An electron in a layer with a magnetic field: hypervirial bounds

In effective atomic units, H = −½ d²/dz² + 2z² acts in the 1D continuum region 0 < z < 1, with ψ = 0 on both walls. A magnetic field B = 2 lies in the plane of the walls, and the momentum along them centres its parabola at z = 0. Use moments of the density to locate E, the second level, and its force on the wall at z = R = 1, meaning −∂E/∂R at fixed potential.

Bounds, including intermediate ones, are rounded outwards (lower ones down, upper ones up). Gaps come from the printed numbers.

With z = x and e = 2E, u = ψ obeys −u″ + Qu = eu, where Q = 4x². Let ∫u² dx = 1 and w = u′(1)². For g(0) = 0, the commutator with g∂ + ∂g gives ⟨Dg⟩ = g(1)w, where Dg = ½g‴ + 2(e − Q)g′ − Q′g. So
  g = x: w = 2e − 16⟨x²⟩
  g = x²: w = 4e⟨x⟩ − 24⟨x³⟩
  g = x³: w = 6e⟨x²⟩ + 3 − 32⟨x⁴⟩
  g = x⁴: w = 8e⟨x³⟩ + 12⟨x⟩ − 40⟨x⁵⟩
  g = x⁵: w = 10e⟨x⁴⟩ + 30⟨x²⟩ − 48⟨x⁶⟩
  g = x⁶: w = 12e⟨x⁵⟩ + 60⟨x³⟩ − 56⟨x⁷⟩
  g = x⁷: w = 14e⟨x⁶⟩ + 105⟨x⁴⟩ − 64⟨x⁸⟩
If Dg > 0 inside and g(1) ≤ 0, the two sides have opposite signs, so no level has that e. Dg is linear in e, so checking two energies excludes all between. The windows below are placed knowing the levels, from local-energy bounds.

g = −5x² + 9x³ + 32x⁴ − 96x⁵ + 85x⁶ − 25x⁷ has g(1) = 0 and
  Dg = e(−20x + 54x² + 256x³ − 960x⁴ + 1020x⁵ − 350x⁶) + 27 + 384x − 2880x² + 5220x³ − 2913x⁴ − 1280x⁵ + 4608x⁶ − 4760x⁷ + 1600x⁸.
At e = 18 that is 27 + 24x − 1908x² + 9828x³ − 20193x⁴ + 17080x⁵ − 1692x⁶ − 4760x⁷ + 1600x⁸, which stays above 2.7 on 0 < x < 1, coming closest near x = 0.65.
At e = 24 that is 27 − 96x − 1584x² + 11364x³ − 25953x⁴ + 23200x⁵ − 3792x⁶ − 4760x⁷ + 1600x⁸, which stays above 0.81 on 0 < x < 1, coming closest near x = 0.21.
This excludes 18 ≤ e ≤ 24.

g = 2x − 18x² − 33x³ + 364x⁴ − 737x⁵ + 590x⁶ − 168x⁷ has g(1) = 0 and
  Dg = e(4 − 72x − 198x² + 2912x³ − 7370x⁴ + 7080x⁵ − 2352x⁶) − 99 + 4368x − 22142x² + 35832x³ − 16584x⁴ − 14560x⁵ + 35376x⁶ − 33040x⁷ + 10752x⁸.
At e = 27 that is 9 + 2424x − 27488x² + 114456x³ − 215574x⁴ + 176600x⁵ − 28128x⁶ − 33040x⁷ + 10752x⁸, which stays above 6.1 on 0 < x < 1, coming closest near x = 0.27.
At e = 29 that is 17 + 2280x − 27884x² + 120280x³ − 230314x⁴ + 190760x⁵ − 32832x⁶ − 33040x⁷ + 10752x⁸, which stays above 0.34 on 0 < x < 1, coming closest near x = 0.25.
This excludes 27 ≤ e ≤ 29.

Local-energy bounds show that the second level is the only one between e = 29 and 65, with the next Δ ≈ 49.4 higher. For each degree of g, linear programs extend chains of excluded windows inwards from those two values until the steps become small, each aimed part of the way to the known level and checked exactly. On what is left, any g with g(1) = 1 puts w between the extremes of Dg.
degree | new windows | e ≥ | e ≤ | gap/Δ | w ≥ | w ≤ | seconds
4 | 0 | 29 | 65 | 0.73 | – | – | 0.04
6 | 0 | 29 | 65 | 0.73 | – | – | 0.05
8 | 1 | 30 | 65 | 0.71 | – | – | 0.1
10 | 3 | 38 | 65 | 0.55 | – | – | 0.2
12 | 16 | 40.32 | 41.19 | 0.018 | 75.4 | 77.2 | 0.7
14 | 16 | 40.742 | 40.808 | 0.0013 | 76.31 | 76.45 | 0.8
16 | 16 | 40.7641 | 40.7674 | 6.7e-5 | 76.3600 | 76.3664 | 1
The best of these give 20.3820 ≤ E ≤ 20.3837, and the force w/(2R³) = w/2 lies between 38.1800 and 38.1832.

The eigenfunction has e ≈ 40.77, ⟨x⟩ ≈ 0.5025 and ⟨x²⟩ ≈ 0.3230 (uncertified), so the first relation reads w ≈ 81.54 − 5.17 ≈ 76.4.